Sums of squares for the gap of a qutrit chain with a matrix-product ground state

On an infinite chain with the states |0⟩, |1⟩, |2⟩, Ω has amplitudes ⋯A(s₁)A(s₂)⋯, where
A(0) = [[2,0,0], [0,0,0], [0,0,1]]
A(1) = [[0,1,0], [0,0,0], [1,0,0]]
A(2) = [[0,0,2], [1,0,0], [0,0,0]]
In H = Σhᵢ, each h projects 3 adjacent sites on the kernel of their density matrix in Ω. Bound the bulk gap Δ.

All bounds are rounded outwards (lower ones down, upper ones up). The percentage width comes from the printed bounds, as does the percentage after “at least”, which is rounded down.

The entries of A(s₁)A(s₂)A(s₃) give the 3-site states that occur in Ω:
(1,1): 8|000⟩ + 2|012⟩ + 4|021⟩ + 2|120⟩ + 2|201⟩ + 4|210⟩
(1,2): 4|001⟩ + |121⟩ + 2|211⟩
(1,3): 8|002⟩ + 4|020⟩ + 2|122⟩ + 2|200⟩ + 4|212⟩
(2,1): 4|200⟩ + |212⟩ + 2|221⟩
(2,2): 2|201⟩
(2,3): 4|202⟩ + 2|220⟩
(3,1): |001⟩ + 2|010⟩ + 4|100⟩ + |112⟩ + 2|121⟩
(3,2): |011⟩ + 2|101⟩
(3,3): |000⟩ + 2|012⟩ + 4|102⟩ + 2|120⟩
They span 9 of 27 dimensions. Products of length 2 span all 3×3 matrices and 3 sites have exactly 9 zero-energy states. So on any longer stretch those differ only by their end indices, and Ω is the infinite chain's only one. The range of h, split into the parts P that it does not mix, is the orthogonal complement, spanned by these orthogonal vectors (squared norms in brackets):
P₁: φ₁ = |022⟩ (1); φ₂ = |110⟩ (1); φ₃ = |111⟩ (1); φ₄ = |222⟩ (1)
P₂: φ₅ = |012⟩ − |120⟩ (2); φ₆ = |021⟩ − |210⟩ (2); φ₇ = 2|012⟩ − |021⟩ − 2|102⟩ + 2|120⟩ − |210⟩ (14); φ₈ = 28|000⟩ − 10|012⟩ − 23|021⟩ + 3|102⟩ − 10|120⟩ − 23|210⟩ (2051)
P₃: φ₉ = 2|010⟩ − |100⟩ (5); φ₁₀ = |001⟩ − |112⟩ − 2|211⟩ (6); φ₁₁ = |001⟩ + 3|112⟩ − 2|121⟩ − |211⟩ (15); φ₁₂ = |001⟩ + 3|010⟩ + 6|100⟩ − 7|112⟩ − 12|121⟩ + 4|211⟩ (255)
P₄: φ₁₃ = |002⟩ − 2|020⟩ (5); φ₁₄ = |122⟩ − |200⟩ + 2|221⟩ (6); φ₁₅ = 3|122⟩ + |200⟩ − 2|212⟩ − |221⟩ (15); φ₁₆ = 6|002⟩ + 3|020⟩ − 7|122⟩ + |200⟩ − 12|212⟩ + 4|221⟩ (255)
P₅: φ₁₇ = 2|011⟩ − |101⟩ (5)
P₆: φ₁₈ = |202⟩ − 2|220⟩ (5)

The transfer map E(X) = ΣA(s)XA(s)ᵀ is [[4,1,4], [1,0,0], [1,0,1]] on X₁₁,X₂₂,X₃₃, [[0,2], [1,2]] on X₁₂,X₃₁ (likewise transposed) and 0 on X₂₃ (likewise transposed). From x²(x² − 2x − 2)²(x³ − 5x² − x + 1) = 0 its top eigenvalue is λ = 5.156, with left eigenvector L = diag(1, 0.1939, 0.9624) and right R = diag(1, 0.1939, 0.2406). The next in modulus is 2.73, so the correlation length is 1.57.

Upper bound. Superpose, with phases zˣ = e^(ikx), the states in which site x has B in place of A, where B(0) = e₁₃, B(1) = 2e₁₁, B(2) = 0 in matrix units eᵢⱼ. A term of H feels only the copies with B under it, and each φ with N ≠ 0 contributes (from unrounded λ, L and R, here and below):
φ | N = ⟨φ|BAA + zABA + z²AAB⟩ | tr(N†LNR)/‖φ‖²
φ₂ | 4ze₃₁ | 15.40
φ₃ | 2ze₃₂ | 0.7466
φ₅ | (−2+8z−z²)e₁₃ | 8.301 − 5.774 cos k + 0.4812 cos 2k
φ₆ | −2z²e₁₃ − 4ze₂₁ | 2.033
φ₇ | (−4+16z)e₁₃ − 4ze₂₁ | 4.896 − 2.200 cos k
φ₈ | (−8−24z+56z²)e₁₃ − 92ze₂₁ | 1.243 − 0.2703 cos k − 0.1051 cos 2k
φ₉ | (−4+16z)e₁₁ − ze₃₃ | 54.45 − 25.60 cos k
φ₁₀ | (−1+2z)e₁₁ − 4ze₂₂ − 4ze₃₃ | 1.551 − 0.6667 cos k
φ₁₁ | (−1+2z)e₁₁ − 2ze₂₂ + 12ze₃₃ | 2.566 − 0.2667 cos k
φ₁₂ | (−7+26z)e₁₁ + 8ze₂₂ + (−22z+15z²)e₃₃ | 3.496 − 2.027 cos k
φ₁₄ | (−z−2z²)e₂₃ | 0.03888 + 0.03111 cos k
φ₁₅ | (−7z+2z²)e₂₃ | 0.1649 − 0.08710 cos k
φ₁₆ | (−47z+2z²)e₂₃ | 0.4049 − 0.03440 cos k
φ₁₇ | (−2+8z)e₁₂ − ze₃₁ | 2.830 − 1.241 cos k
The sum 98.12 − 38.14 cos k + 0.3761 cos 2k, over λ³tr(LR) = 174.0, is the energy per site: 0.3469 at k = 0. Copies 0,1,2,3 sites apart overlap by 0.648, 0.133, 0.103, 0.0499, and the Fourier sum of all overlaps is the squared norm per site, 1.335. So Δ ≤ 0.260. The single mode Σₓe^(ikx)(Oₓ − ⟨O⟩)Ω with O = |1⟩⟨0| and k = 0 gives 0.435. Optimizing B on 1, 2, 3, 4 sites (18, 54, 162, 486 parameters, 2 s) gives Δ ≤ 0.2595, 0.2588, 0.2587, 0.2586 at k = 0.

A short certificate, checked exactly, is M = 0.5{h₁,h₂} + 0.5{h₂,h₃} + {h₁,h₃} + ΣᵢΣ_P aᵢ(P) Pᵢ ≥ 0, where h = ΣP:
P | a₁, a₂, a₃ | 1 − Σa
P₁ | 0.3, 0.2, 0.32 | 0.18
P₂ | 0.4, 0.05, 0.37 | 0.18
P₃, P₄ | 0.2, 0.45, 0.17 | 0.18
P₅ | 0.3, 0.3, 0.22 | 0.18
P₆ | 0.22, 0.3, 0.3 | 0.18
The anticommutators have total weight 1 at each distance up to 2, as in H², and farther terms commute and have products ≥ 0. So the translates of M add up to at most H² − 0.18H, and Δ ≥ 0.18.

Lower bounds. Let εₘ be the least nonzero level of m consecutive terms with open ends. Terms more than 2 apart commute, so their products are ≥ 0, and ‖h‖ ≤ 1. Squaring the block and adding its translates, as Knabe did, then gives Δ ≥ (mεₘ − 2²)/(m − 2), which no length below makes positive. More flexibly, a semidefinite program makes Σᵢⱼhᵢhⱼ/(m − |i − j|) − γΣhᵢ/m + Y⊗1 − 1⊗Y ≥ 0 on the block, where Y acts on the excited states of m − 1 terms, within each class of strings that they connect. Over all translates Y cancels and only distant products are missing, so H² ≥ γH and Δ ≥ γ.
m | largest matrix | εₘ ≥ | unknowns in Y | γ | seconds
3 | 51 | 0.4370 | 452 | 0.2525 | 0.3
4 | 141 | 0.3824 | 4202 | 0.2572 | 19
5 | 393 | 0.3507 | – | not run | 0.4

What mattered at m = 3. Each version of that inequality is limited by a worst block state (uncertified), whose products at distance 0, 1, … add up to about the best γ, in units of its energy.
version | % of its energy in the leading parts of h | products by distance | γ
Y = 0 | P₂: 34, P₃: 24, P₄: 24, P₁: 9, the rest: 9 | 1.0000, −0.7217, −0.2393 | 0.0390
full | P₃: 29, P₄: 29, P₁: 24, P₂: 15, the rest: 3 | 1.000, −0.570, −0.178 | 0.2525
The best trial state puts 24, 14, 29, 29, 2, 2% of its energy in P₁, P₂, P₃, P₄, P₅, P₆ (averaged over 2 degenerate ones).

So 0.2572 ≤ Δ ≤ 0.2586, a width of 0.54% of the upper bound. The level ε₅ exceeds Δ by at least 35%. A ring of 9 sites has gap 0.2586 (uncertified).